The one-dimensional soft-Coulomb model of [H–He–H–H]⁺

Four electrons on a continuous line repel by w(r) = 1/√(r² + 1), in atomic units. Fixed nuclei of charges 1, 2, 1 and 1 at x = −3, −1, 1 and 3 attract each with v(x) = −1/√((x + 3)² + 1) − 2/√((x + 1)² + 1) − 1/√((x − 1)² + 1) − 1/√((x − 3)² + 1). E is the lowest singlet, and E′ the lowest triplet. Nuclear repulsion is not included.

Bounds, including those on v, orbital energies and Onsager's cost, are rounded outwards (lower ones down, upper ones up). Gaps and the percentage recovered come from the printed numbers.

Cutting the line at ±12 with Neumann conditions can only lower E, and v ≥ −0.435 outside. With one, two, three or four electrons out there, their repulsion dropped and the rest bounded as below, the energy is at least −6.130 − 0.435 = −6.565, −4.773 − 2 × 0.435 = −5.643, −2.721 − 3 × 0.435 = −4.026 or −4 × 0.435 = −1.740. So a lower bound for |x| < 12 holds on the whole line, up to −6.565.

At the nuclei, v(−3) = −1 − 2/√5 − 1/√17 − 1/√37 = −2.301, v(−1) = −1/√5 − 2 − 1/√5 − 1/√17 = −3.137, v(1) = −1/√17 − 2/√5 − 1 − 1/√5 = −2.584 and v(3) = −1/√37 − 2/√17 − 1/√5 − 1 = −2.097. Inside the cuts, orbitals 1 to 4 have energies of at least −2.721, −2.209, −1.847, −1.502. Dropping w gives E ≥ −2 × 2.721 − 2 × 2.209 = −9.860.

Onsager: w is positive definite, so the four electrons with countercharges 0.8, 1.3, 0.9 and 0.7 at −3, −1, 1 and 3 have energy ≥ 0, self-terms included. In place of their repulsion, v becomes −0.2/√((x + 3)² + 1) − 0.7/√((x + 1)² + 1) − 0.1/√((x − 1)² + 1) − 0.3/√((x − 3)² + 1), at a cost of ½(4 + 0.8² + 1.3² + 0.9² + 0.7²)w(0) + 2.84w(2) + 1.63w(4) + 0.56w(6) ≤ 5.573. The new levels inside the cuts give E ≥ −2 × 0.673 − 2 × 0.425 − 5.573 = −7.769, recovering 73% of w's effect (about 2.86).

A preliminary trial state gives E ≤ −7. Bazley's inequality w ≥ P[P(w + c)⁻¹P]⁻¹P − c holds for any projection P and shift c > 0. If P keeps the orbital products with energy under the cutoff −7 + 6c, all others stay at or above −7, and a finite matrix gives the bound. Projected singly, the pairs in the orbitals (1,1,2,2), even or odd under exchange, would trade means for harmonic means:
pair | number | ⟨w⟩ | 1/⟨1/(w + 0.15)⟩ − 0.15
(1,1) even | 1 | 0.718 | 0.655
(1,2) odd | 3 | 0.534 − 0.104 ≈ 0.430 | 0.391
(1,2) even | 1 | 0.534 + 0.104 ≈ 0.638 | 0.558
(2,2) even | 1 | 0.545 | 0.437
First order is about −9.860 + 0.718 + 3 × 0.430 + 0.638 + 0.545 ≈ −6.669. The cutoff −6.1 keeps 263 singlets and gives −7.011. The best trial state's main configurations in the first eight orbitals have these uncertified weights.
orbitals | energy | in that matrix's lowest state | in the best trial state
(1,1,2,2) | −2 × 2.721 − 2 × 2.209 = −9.860 | 0.5866 | 0.5831
(1,1,2,4) | −2 × 2.721 − 2.209 − 1.502 = −9.153 | 0.2160 | 0.2167
(1,2,2,3) | −2.721 − 2 × 2.209 − 1.847 = −8.986 | 0.0728 | 0.0736
(1,1,2,3) | −2 × 2.721 − 2.209 − 1.847 = −9.498 | 0.0502 | 0.0502
(1,1,3,3) | −2 × 2.721 − 2 × 1.847 = −9.136 | 0.0338 | 0.0338
(1,2,3,3) | −2.721 − 2.209 − 2 × 1.847 = −8.624 | 0.0060 | 0.0062
(1,2,3,4) | −2.721 − 2.209 − 1.847 − 1.502 = −8.279 | 0.0055 | 0.0057
all others | – | 0.0291 | 0.0307

Rayleigh–Ritz with walls at ±12 gives upper bounds, and gaps are relative to w's effect, 2.86.
c | cutoff | Neumann states | lower | upper | gap | time
0.15 | −6.1 | 263 | −7.0101 | −7.0033 | 0.24% | 0.21 s
0.3 | −5.2 | 632 | −7.0070 | −7.0040 | 0.10% | 0.50 s
At the fixed cutoff −6.1, c = 0.0075 gives −7.0124, c = 0.075 gives −7.0111, c = 0.15 gives −7.0101 and c = 0.165 gives only the omitted states' −6.1 − 6 × 0.165 = −7.09. Altogether −7.0070 ≤ E ≤ −7.0040.

The same method encloses the other state.
state | bound without w (inside the cuts) | main orbitals and weight | lower | upper | minus E
lowest triplet | −9.498 | (1,1,2,3), 68% | −6.8795 | −6.8762 | [0.1245, 0.1308]

Moving the four nuclei gives:
spacings | nuclear repulsion | that plus E | E′ − E
1, 1, 1 | 5w(1) + 3w(2) + w(3) = 5.1934 | [−3.3305, −3.3252] | [0.3300, 0.3408]
1.5, 1.5, 1.5 | 5w(1.5) + 3w(3) + w(4.5) = 3.9391 | [−3.7712, −3.7673] | [0.2233, 0.2314]
2, 2, 2 | 5w(2) + 3w(4) + w(6) = 3.12807 | [−3.8790, −3.8759] | [0.1245, 0.1308]
2.5, 2.5, 2.5 | 5w(2.5) + 3w(5) + w(7.5) = 2.5775 | [−3.8626, −3.8585] | [0.0588, 0.0676]
3.5, 3.5, 3.5 | 5w(3.5) + 3w(7) + w(10.5) = 1.8927 | [−3.7538, −3.7486] | [0.0036, 0.0166]
So along this path the total has a local minimum between (1.5, 1.5, 1.5) and (2.5, 2.5, 2.5).